The ground-state spin of Fe₃Mn₃ as a face-sharing double cubane

Sites 1, 3, 4 are Fe³⁺ (s = 5/2); sites 2, 5, 6 are Mn²⁺ (s = 5/2). H = Σ J Sᵢ·Sⱼ over 11 bonds (model values, cm⁻¹):
J = 20 on 1–3, 1–4, 3–4
J = 10 on 1–2, 1–5, 1–6, 2–3, 2–4
J = 6 on 2–5, 2–6, 5–6
Without diagonalizing, which total spin from 0 to 15 has the least energy E(S)? M is the total Sᶻ.

Bounds are rounded outwards (lower ones down, upper ones up). Differences and the percentage come from the printed bounds.

Lieb–Mattis fails on the loop 1–2–3–1, with its 3 antiferromagnetic bonds. A best collinear state turns 3, 4, 5, 6 down and frustrates 1–2, 3–4, 5–6, for an energy −800 + 2×225 = −350 and |M| = 5.

S(A) sums the spins on the sites A, and a ⊗ b → c gives the sizes of two spins and of their sum. In a coupled state Sᵢ acts as gᵢS(A) (projection theorem), with g = 1 at first. Joining A to B adds the energy K times the product S(A)·S(B), where K = Σ J gᵢgⱼ over the bonds between them:
  Align S(1,2) to 5: g = 1/2, inner bonds 10×6.25 = 62.5.
  Align S(5,6) to 5: g = 1/2, inner bonds 6×6.25 = 37.5.
  S₃ with S₄, 5/2 ⊗ 5/2 → 3: product (12 − 8.75 − 8.75)/2 = −2.75, K = 20, energy −55; g scales by 1/2 and 1/2.
  S(3,4) with S(5,6), 3 ⊗ 5 → 8: product (72 − 12 − 30)/2 = 15, K = 0, energy 0; g scales by (12 + 15)/72 = 3/8 and 5/8.
  S(1,2) with S(3,4,5,6), 5 ⊗ 8 → 3: product (12 − 30 − 72)/2 = −45, K = 2×20×(3/16)×(1/2) + 2×10×(5/16)×(1/2) + 2×10×(3/16)×(1/2) + 2×6×(5/16)×(1/2) = 10.625, energy −478.125.
So min E ≤ 62.5 + 37.5 − 55 − 478.125 = −433.125, with S = 3. A matrix-product state certifies E(3) ≤ −435.86. Any sector with a lower bound above that is out.

Split H − 37M into solvable pieces, whose minima add up to a lower bound. M′ is a piece's own M:
  2 S₁·S(5,6) − 6M′ is least at 5/2 ⊗ 5 → 5/2: 2×(−15) − 6×(5/2) = −45
  4 S₁·S(3,4,5,6) is least at 5/2 ⊗ 10 → 15/2: 4×(−27.5) = −110
  5 S(1,3,4)² − 17M′ is least at spin 3/2: 5×3.75 − 17×(3/2) = −6.75
  2 S(2,3,4)² − 14M′ is least at spin 5/2: 2×8.75 − 14×(5/2) = −17.5
  S(2,5,6)² − 9M′ is least at spin 7/2: 15.75 − 9×(7/2) = −15.75
  3 S(1,2,3,4)² − 6M′ is least at spin 0: 3×0 − 6×0 = 0
  2 S(1,2,5,6)² − 8M′ is least at spin 1: 2×2 − 8×1 = −4
Bonds in several pieces get their full J: 6 + 4 = 10 on 1–2, 2–3; 10 + 6 + 4 = 20 on 1–3, 3–4; 2×4 + 2 = 10 on 1–5; 4 + 2 = 6 on 2–5, 5–6. The pieces' fields total 17 + 8 + 2×6 = 37 on 1; 14 + 9 + 8 + 6 = 37 on 2; 17 + 14 + 6 = 37 on 3, 4; 9 + 8 + 6 = 23 on 5, 6. The field missing on single spins costs at most 2×14×(5/2) = 70. Subtract the squares' s(s+1) terms, 385. The sum is −45 − 110 − 6.75 − 17.5 − 15.75 − 4 − 70 − 385 = −654, so at M = S, E(S) ≥ −654 + 37S. That reaches −435.86 at S ≈ 5.90, and excludes S ≥ 6.

A moment bound minimizes ⟨H⟩ requiring only ⟨O†O⟩ ≥ 0 for spin polynomials O of a given degree (at degree 3, scalars and vectors on connected sites), and that S² acts as S(S+1) in the moments used. Optimality adds two facts about a sector's lowest state: ⟨[H, Sᵢ·Sⱼ×Sₖ]⟩ = 0, and ⟨[O, [H, O]]⟩ ≥ 0 for O = Σ c Sᵢ·Sⱼ. Certified bounds on E(S) (costs are for S = 3), with a dash where one wasn't run:
S | multiplets | degree 1 (8 moments, <0.1 s) ≥ | degree 2 (57, <0.1 s) ≥ | + optimality (57, <0.1 s) ≥ | + degree 3 (249, 0.9 s) ≥ | trial ≤
0 | 111 | −428.76 | – | – | – | –
1 | 315 | −465.97 | −415.45 | – | – | –
2 | 475 | −487.37 | −428.41 | −428.30 | −427.58 | −427.42
3 | 575 | −503.53 | −436.41 | −436.38 | −436.01 | −435.86
4 | 609 | −511.87 | −433.89 | −433.87 | −433.76 | −433.75
5 | 581 | −501.06 | −411.07 | – | – | –
The spins not listed are already excluded.

Degree 1 removes S = 0; degree 2 removes S = 1, 2, 4 and 5. E(3) is enclosed to 0.15 cm⁻¹ (0.034% of 435.86). So the ground state has S = 3, and not the collinear 5. The lowest level of another spin lies between −433.76 + 435.86 = 2.1 and −433.75 + 436.01 = 2.26 cm⁻¹ higher.

Uncertified mean ⟨Sᶻᵢ⟩ at M = S = 3 in the last relaxation (trial state in brackets): −1.84 (−1.84) on {1}, −1.87 (−1.87) on {2}, 1.23 (1.18) on {3,4}, 2.13 (2.17) on {5,6}. Over all sites they add up to M, apart from rounding.